Free energy of a three-state model with exclusions on the square lattice

Each site of the infinite square lattice is in one of the states a, b, c. Nearest neighbours may not form the pair bc, in either order. The states have activities (1, 2, 1). Bound κ = lim Z^(1/N), where Z sums these weights on a rectangle of N sites with free boundaries. The free energy per site is −kT ln κ.

Bounds are rounded outwards (lower ones down, upper ones up), and the gaps between them come from the printed numbers.

Let λₙ and μₙ be the growth factors of Z per row on an open strip and on a cylinder, with rows of n sites. Building Z column by column instead uses a matrix S that is symmetric, because the weights are mirror symmetric. Rayleigh's principle for S, with half of a strip as trial vector, gives κ^(n−m) ≥ λₙ/λₘ for odd m < n, and tr Sⁿ gives κⁿ ≤ μₙ for even n (Calkin–Wilf).

Each growth factor is the top eigenvalue of a transfer matrix T. Rows equivalent under spatial symmetry form one class. Entry (i, j) sums the weights of all rows of class j that can follow one of class i. Rows that are forbidden, or that nothing can follow, are left out.

Strip of 1, on a, b, c: T = [1 2 1; 1 2 0; 1 0 1] has the characteristic factor x³ − 4x² + 2x + 2, so λ₁ ≈ 3.1701.
Strip of 2, on aa, ab, ac, bb, cc: T = [1 4 2 4 1; 1 4 1 4 0; 1 2 2 0 1; 1 4 0 4 0; 1 0 2 0 1] has the characteristic factor x³ − 8x² − 12x − 4, so λ₂ ≈ 9.3319. Closing it changes nothing, so μ₂ = λ₂.
Strip of 3, on aaa, aab, aac, aba, abb, aca, acc, bab, bac, bbb, cac, ccc: T = [1 4 2 2 8 1 2 4 4 8 1 1; 1 4 1 2 8 1 1 4 2 8 0 0; 1 2 2 2 4 1 2 0 2 0 1 1; 1 4 2 2 8 0 0 4 4 8 1 0; 1 4 1 2 8 0 0 4 2 8 0 0; 1 4 2 0 0 1 2 4 4 0 1 1; 1 2 2 0 0 1 2 0 2 0 1 1; 1 4 0 2 8 1 0 4 0 8 0 0; 1 2 1 2 4 1 1 0 2 0 0 0; 1 4 0 2 8 0 0 4 0 8 0 0; 1 0 2 2 0 1 2 0 0 0 1 1; 1 0 2 0 0 1 2 0 0 0 1 1] maps (41, 39, 16, 40, 38, 17, 8, 37, 15, 36, 7, 4) to (1153, 1088, 457, 1116, 1063, 481, 225, 1034, 422, 1017, 197, 117), so 1088/39 ≤ λ₃ ≤ 117/4. Numerically, λ₃ ≈ 28.045.
Cylinder of 3, on aaa, aab, aac, abb, acc, bbb, ccc: T = [1 6 3 12 3 8 1; 1 6 2 12 1 8 0; 1 4 3 4 3 0 1; 1 6 1 12 0 8 0; 1 2 3 0 3 0 1; 1 6 0 12 0 8 0; 1 0 3 0 3 0 1] maps (29, 28, 11, 28, 5, 27, 3) to (800, 776, 304, 760, 136, 749, 80), so 80/3 ≤ μ₃ ≤ 749/27. Numerically, μ₃ ≈ 27.463.
Cylinder of 4, on aaaa, aaab, aaac, aabb, aacc, abab, abac, abbb, acac, accc, bbbb, cccc: T = [1 8 4 16 4 8 8 32 2 4 16 1; 1 8 3 16 2 8 6 32 1 1 16 0; 1 6 4 8 4 4 6 8 2 4 0 1; 1 8 2 16 1 8 4 32 0 0 16 0; 1 4 4 4 4 0 4 0 2 4 0 1; 1 8 2 16 0 8 4 32 1 0 16 0; 1 6 3 8 2 4 6 8 1 1 0 0; 1 8 1 16 0 8 2 32 0 0 16 0; 1 4 4 0 4 4 4 0 2 4 0 1; 1 2 4 0 4 0 2 0 2 4 0 1; 1 8 0 16 0 8 0 32 0 0 16 0; 1 0 4 0 4 0 0 0 2 4 0 1] maps (153, 150, 57, 147, 24, 147, 55, 145, 24, 12, 142, 7) to (12660, 12378, 4734, 12151, 1988, 12151, 4562, 11960, 1988, 990, 11793, 580), so 11960/145 ≤ μ₄ ≤ 4734/57. Numerically, μ₄ ≈ 82.658.

Each eigenvalue lies between a Rayleigh quotient and the largest ratio (Tv)ᵢ/vᵢ of a positive vector (Collatz–Wielandt), and what follows uses those enclosures unrounded, or the exact values. The table takes the best m, and gives the least gap so far in ln κ over the estimated entropy, Δ ≈ 0.654 per site.
n | m | κ ≥ | κ ≤ | gap/Δ | time
2 | 1 | 2.9437 | 3.0549 | 5.7% | <0.01 s
3 | 1 | 2.9743 | – | 4.1% | <0.01 s
4 | 3 | 3.0128 | 3.0153 | 0.13% | <0.01 s
5 | 3 | 3.0136 | – | 0.086% | <0.01 s
6 | 5 | 3.014775 | 3.014860 | 0.0043% | <0.01 s
7 | 5 | 3.014806 | – | 0.0027% | <0.01 s
8 | 7 | 3.0148493 | 3.0148525 | 0.00016% | 0.05 s
9 | 7 | 3.0148504 | – | 0.00011% | 0.05 s
10 | 9 | 3.01485213 | 3.01485226 | 6.6×10⁻⁶% | 0.7 s
11 | 9 | 3.014852178 | – | 4.2×10⁻⁶% | 0.6 s
12 | 11 | 3.0148522415 | 3.0148522461 | 2.3×10⁻⁷% | 8 s

Altogether 1.1035508211 ≤ ln κ ≤ 1.1035508228. With all weights raised to the powers 1 ∓ 0.0001, μ₁₂ gives κ ≤ 3.0147168054 and κ ≤ 3.0149876972. As ln κ is convex in that power, chords to κ ≥ 3.0148522415 bound its slope, the mean log weight per site: 0.449239 ≤ ⟨ln w⟩ ≤ 0.449285. So the entropy has 0.654265 ≤ ln κ − ⟨ln w⟩ ≤ 0.654312.